Temple and Lehmann bounds for a harmonic trap with a Gaussian dimple in the s wave

In the continuum in three dimensions, H = −½∇² + V(r) (ħ = 1, unit mass), with V(r) = r²/2 − e^(−0.5r²). Bound the lowest level E with ℓ = 0, using N-term polynomials in r times r e^(−1.5r) or in r² times r e^(−0.6r²) as reduced radial functions. Errors are relative to the kinetic energy.

Bounds are rounded outwards (lower ones down, upper ones up), and Temple's parameter ρ is rounded down. Errors and the gap come from the printed numbers; errors marked "under" are worst cases, rounded up.

Temple's bound, E ≥ ⟨H⟩ − σ²/(ρ − ⟨H⟩) with σ² = ⟨H²⟩ − ⟨H⟩², follows from (H − E)(H − ρ) ≥ 0. It needs a ρ above ⟨H⟩ and no higher than the rest of this sector's spectrum. Interval arithmetic shows V ≥ −1 + 0.5r². That harmonic potential, a constant plus ½[b²r²] with b = 1, adds ½[b(4n + 3)] to that constant for n nodes. It therefore has its second level at −1 + ½[1·7] ≈ 2.500, so take ρ = 2.5. For reference, node counting gives 0.930682833 < E < 0.930682834, with a kinetic energy near 0.892. The tables give the N-term Ritz upper bound, that state's variance and Temple bound, and Lehmann's lower bound. Brackets give errors from the middle of the node count's interval.

For u = r e^(−1.5r), Hu/u = 1.5/r − 1.125 + 0.5r² − e^(−0.5r²). ⟨1/r⟩ = 3/2 = 1.5, ⟨r²⟩ = 4/3 ≈ 1.33333 and ⟨e^(−0.5r²)⟩ ≈ 0.619690, so ⟨H⟩ ≈ 1.17198. The square is 2.25/r² − 3.375/r + 1.265625 + 1.5r − 1.125r² + 0.25r⁴ − 3e^(−0.5r²)/r + 2.25e^(−0.5r²) − r²e^(−0.5r²) + e^(−r²), so ⟨H²⟩ ≈ 10.12500 − 5.06250 + 1.26563 + 1.50000 − 1.50000 + 1.11111 − 3.49228 + 1.39430 − 0.45173 + 0.45554 ≈ 5.3451 and σ² ≈ 3.972. Temple subtracts 3.972/1.328 ≈ 2.991.
With u normalized and ru added, the matrices of 1, H and H² are S ≈ [[1, 1], [1, 1.33333]], H ≈ [[1.17198, 1.017], [1.017, 2.2705]] and G ≈ [[5.34507, −0.311577], [−0.311577, 7.92077]]. From the unrounded entries, Ritz's equation is λ² − 5.39741λ + 4.88006 ≈ 0. Lehmann's bound, the best Temple bound in the span, is the root below ρ of det(G − ρH − λ(H − ρS)), here λ² − 17.7867λ + 3.45872 ≈ 0.
N | Ritz | its σ² | its Temple bound | Lehmann
1 | 1.172 (27%) | 3.97 | −1.82 (308%) | −1.82 (308%)
2 | 1.149 (24%) | 2.60 | −0.78 (192%) | 0.196 (82%)
3 | 0.971 (4.5%) | 0.312 | 0.766 (18%) | 0.830 (11%)
4 | 0.942 (1.3%) | 0.476 | 0.636 (33%) | 0.859 (8.0%)
6 | 0.9340 (0.37%) | 0.0768 | 0.884 (5.2%) | 0.915 (1.8%)
8 | 0.93099 (0.034%) | 0.0297 | 0.912 (2.1%) | 0.9270 (0.41%)
At N = 8 (1.2 s), the Ritz state's innermost 1% of probability carries 86% of σ², and its outermost 1% carries 3%.

For u = r e^(−0.6r²), Hu/u = 1.8 − 0.22r² − e^(−0.5r²). ⟨r²⟩ = 5/4 = 1.25 and ⟨e^(−0.5r²)⟩ = 24√51/289 ≈ 0.5930598, so ⟨H⟩ ≈ 0.9319402. The square is 3.24 − 0.792r² + 0.0484r⁴ − 3.6e^(−0.5r²) + 0.44r²e^(−0.5r²) + e^(−r²), so ⟨H²⟩ ≈ 3.2400000 − 0.9900000 + 0.1260417 − 2.1350153 + 0.2302467 + 0.4028449 ≈ 0.874118 and σ² ≈ 0.005605. Temple subtracts 0.005605/1.568 ≈ 0.003575.
Adding r²u gives S ≈ [[1, 1.25], [1.25, 2.60417]], H ≈ [[0.93194, 1.1538], [1.1538, 4.74695]] and G ≈ [[0.874118, 1.05784], [1.05784, 11.9019]]. From the unrounded entries, Ritz's equation is λ² − 4.11782λ + 2.96893 ≈ 0. Lehmann's is λ² − 4.18452λ + 3.02291 ≈ 0.
N | Ritz | its σ² | its Temple bound | Lehmann
1 | 0.93195 (0.14%) | 0.00561 | 0.9283 (0.27%) | 0.9283 (0.27%)
2 | 0.9319 (0.14%) | 0.00559 | 0.9283 (0.27%) | 0.9283 (0.27%)
3 | 0.930727 (0.0050%) | 0.000318 | 0.93052 (0.018%) | 0.93052 (0.018%)
4 | 0.9306896 (0.00076%) | 0.0000628 | 0.930649 (0.0038%) | 0.930649 (0.0038%)
6 | 0.930682932 (0.000011%) | 1.36×10⁻⁶ | 0.93068206 (0.000087%) | 0.93068207 (0.000086%)
8 | 0.9306828359 (under 4×10⁻⁷%) | 4.09×10⁻⁸ | 0.930682809 (2.7×10⁻⁶%) | 0.930682809 (2.7×10⁻⁶%)
At N = 8 (60 ms), the Ritz state's innermost 1% of probability carries 6% of σ², and its outermost 1% carries 41%. The node count's ρ = 3.16 would take Lehmann's bound to 0.930682817 (1.8×10⁻⁶%).

With ρ = 2.5, the tables give at best 0.930682809 ≤ E ≤ 0.9306828359, a gap of 3.0×10⁻⁶%.